A parabolic quantum dot with Rashba coupling in a magnetic field

An electron in the continuum plane has H = ½π² + ½r² + 1.5(σ_xπ_y − σ_yπ_x) − 0.25σ_z, with π = p + 0.75(−y, x) for a field B = 1.5, Pauli matrices σ and ħ = m = e = 1. Enclose E, the lowest level with J = L_z + σ_z/2 = −5/2.

Bounds, including intermediate ones, are rounded outwards (lower ones down, upper ones up). Relative gaps come from the printed numbers.

The Fock–Darwin frequencies are Ω = √(1 + 0.5625) = 1.25 and Ω ± B/2 = 2 and 0.5. With n₊ and n₋ circular quanta, L_z = n₊ − n₋ and the energy is 1.25 + 2n₊ + ½n₋ − 0.25σ_z. The coupling raises n₊ while turning ↑ to ↓, with the squared element (1.5·2)²(n₊ + 1)/1.25 = 7.2(n₊ + 1), and raises n₋ while turning ↓ to ↑, with 0.45(n₋ + 1). The sector is a chain with energies aᵢ and bonds bᵢ from i to i + 1:
i | n₊, n₋, spin | aᵢ | bᵢ²
0 | 0, 2, ↓ | 2.5 | 1.35
1 | 0, 3, ↑ | 2.5 | 7.2
2 | 1, 3, ↓ | 5 | 1.8
3 | 1, 4, ↑ | 5 | 14.4
4 | 2, 4, ↓ | 7.5 | 2.25
5 | 2, 5, ↑ | 7.5 | 21.6
6 | 3, 5, ↓ | 10 | 2.7
7 | 3, 6, ↑ | 10 | 28.8
8 | 4, 6, ↓ | 12.5 | 3.15
9 | 4, 7, ↑ | 12.5 | 36
10 | 5, 7, ↓ | 15 | 3.6
11 | 5, 8, ↑ | 15 | 43.2

Read as a gauge field, the coupling costs 2.25, and the diamagnetic inequality gives H ≥ 1 − 2.25 − 0.25 = −1.5. Completing a square on each mode instead leaves 1.25 − 0.25 − 3.6 for ↑ and 1.25 + 0.25 − 0.9 for ↓, so H ≥ −2.6.

Cutting the chain gives upper bounds. For lower bounds, Cauchy–Schwarz trades each bond b of the tail for shifts −w and −b²/w of its two sites. If the tail then stays above ε, there are at most as many levels below ε as negative pivots dᵢ = aᵢ − ε − bᵢ²/dᵢ₊₁.

Keep 5 sites, with w alternating between 0.51 and 2.9 from b₄ on. Site 5 becomes 7.5 − 2.9 − 2.25/0.51 ≥ 0.1882, and site 6 becomes 10 − 0.51 − 21.6/2.9 ≥ 2.0417. Every two sites these rise by 1.6 and 0.017. At ε = 0.1828:
  d₄ = 7.3172 − 0.51 ≈ 6.8072
  d₃ = 4.8172 − 14.4/6.8072 ≈ 2.701793
  d₂ = 4.8172 − 1.8/2.701793 ≈ 4.150976
  d₁ = 2.3172 − 7.2/4.150976 ≈ 0.582668
  d₀ = 2.3172 − 1.35/0.582668 ≈ 0.00027
With no negative pivots, E ≥ 0.1828. The plain cut at ε = 0.1909 has
  d₄ = 7.3091
  d₃ = 4.8091 − 14.4/7.3091 ≈ 2.838953
  d₂ = 4.8091 − 1.8/2.838953 ≈ 4.175063
  d₁ = 2.3091 − 7.2/4.175063 ≈ 0.584575
  d₀ = 2.3091 − 1.35/0.584575 ≈ −0.00027
With one negative pivot, E ≤ 0.1909.

Keep 10 sites, with w alternating between 2.9 and 0.31 from b₉ on. Site 10 becomes 15 − 0.31 − 36/2.9 ≥ 2.27620689, and site 11 becomes 15 − 2.9 − 3.6/0.31 ≥ 0.48709677. Every two sites these rise by 0.017 and 1.0. At ε = 0.18393437:
  d₉ = 12.31606563 − 2.9 ≈ 9.41606563
  d₈ = 12.31606563 − 3.15/9.41606563 ≈ 11.981531003
  d₇ = 9.81606563 − 28.8/11.981531003 ≈ 7.412366137
  d₆ = 9.81606563 − 2.7/7.412366137 ≈ 9.451809473
  d₅ = 7.31606563 − 21.6/9.451809473 ≈ 5.030788926
  d₄ = 7.31606563 − 2.25/5.030788926 ≈ 6.868819675
  d₃ = 4.81606563 − 14.4/6.868819675 ≈ 2.71963558
  d₂ = 4.81606563 − 1.8/2.71963558 ≈ 4.15421225
  d₁ = 2.31606563 − 7.2/4.15421225 ≈ 0.582885049
  d₀ = 2.31606563 − 1.35/0.582885049 ≈ 0.000000048
With no negative pivots, E ≥ 0.18393437. The plain cut at ε = 0.18393467 has
  d₉ = 12.31606533
  d₈ = 12.31606533 − 3.15/12.316065 ≈ 12.0603018
  d₇ = 9.81606533 − 28.8/12.0603018 ≈ 7.4280654
  d₆ = 9.81606533 − 2.7/7.4280654 ≈ 9.45257903
  d₅ = 7.31606533 − 21.6/9.45257903 ≈ 5.030974676
  d₄ = 7.31606533 − 2.25/5.030974676 ≈ 6.8688358874
  d₃ = 4.81606533 − 14.4/6.8688358874 ≈ 2.7196402245
  d₂ = 4.81606533 − 1.8/2.7196402245 ≈ 4.1542130807
  d₁ = 2.31606533 − 7.2/4.1542130807 ≈ 0.5828850958
  d₀ = 2.31606533 − 1.35/0.5828850958 ≈ −0.000000066
With one negative pivot, E ≤ 0.18393467.

In exact arithmetic, with gaps relative to the oscillator energy 1.25:
sites | first w | lower | upper | relative gap | seconds
1 | 3.3 | −0.9 | 2.6 | 2.8 | 0.02
2 | 2.9 | −0.9 | 1.4 | 1.8 | 0.04
3 | 0.91 | 0.11 | 0.34 | 0.18 | 0.04
4 | 2.9 | 0.11 | 0.26 | 0.12 | 0.04
5 | 0.51 | 0.1828 | 0.1909 | 0.0065 | 0.04
6 | 2.9 | 0.1828 | 0.1863 | 0.0028 | 0.04
8 | 2.9 | 0.183924 | 0.183967 | 3.4e-5 | 0.05
10 | 2.9 | 0.18393437 | 0.18393467 | 2.4e-7 | 0.04
12 | 2.9 | 0.1839344286 | 0.1839344298 | 9.6e-10 | 0.04

The eigenstate's weights on sites 0 to 9 are about 0.1394, 0.5541, 0.2312, 0.0562, 0.0172, 0.0015, 3.7e-4, 1.8e-5, 3.6e-6 and 1.2e-7 (uncertified). They give ⟨σ_z⟩ ≈ 0.224.

The lowest level at six values of J:
J | without the coupling | lower | upper
3/2 | 3 | 0.19133 | 0.19134
1/2 | 1 | −0.77423 | −0.77422
−1/2 | 1.5 | −0.48382 | −0.48381
−3/2 | 2 | −0.16043 | −0.16042
−5/2 | 2.5 | 0.18393 | 0.18394
−7/2 | 3 | 0.54315 | 0.54316
Of these, J = 1/2 is the lowest.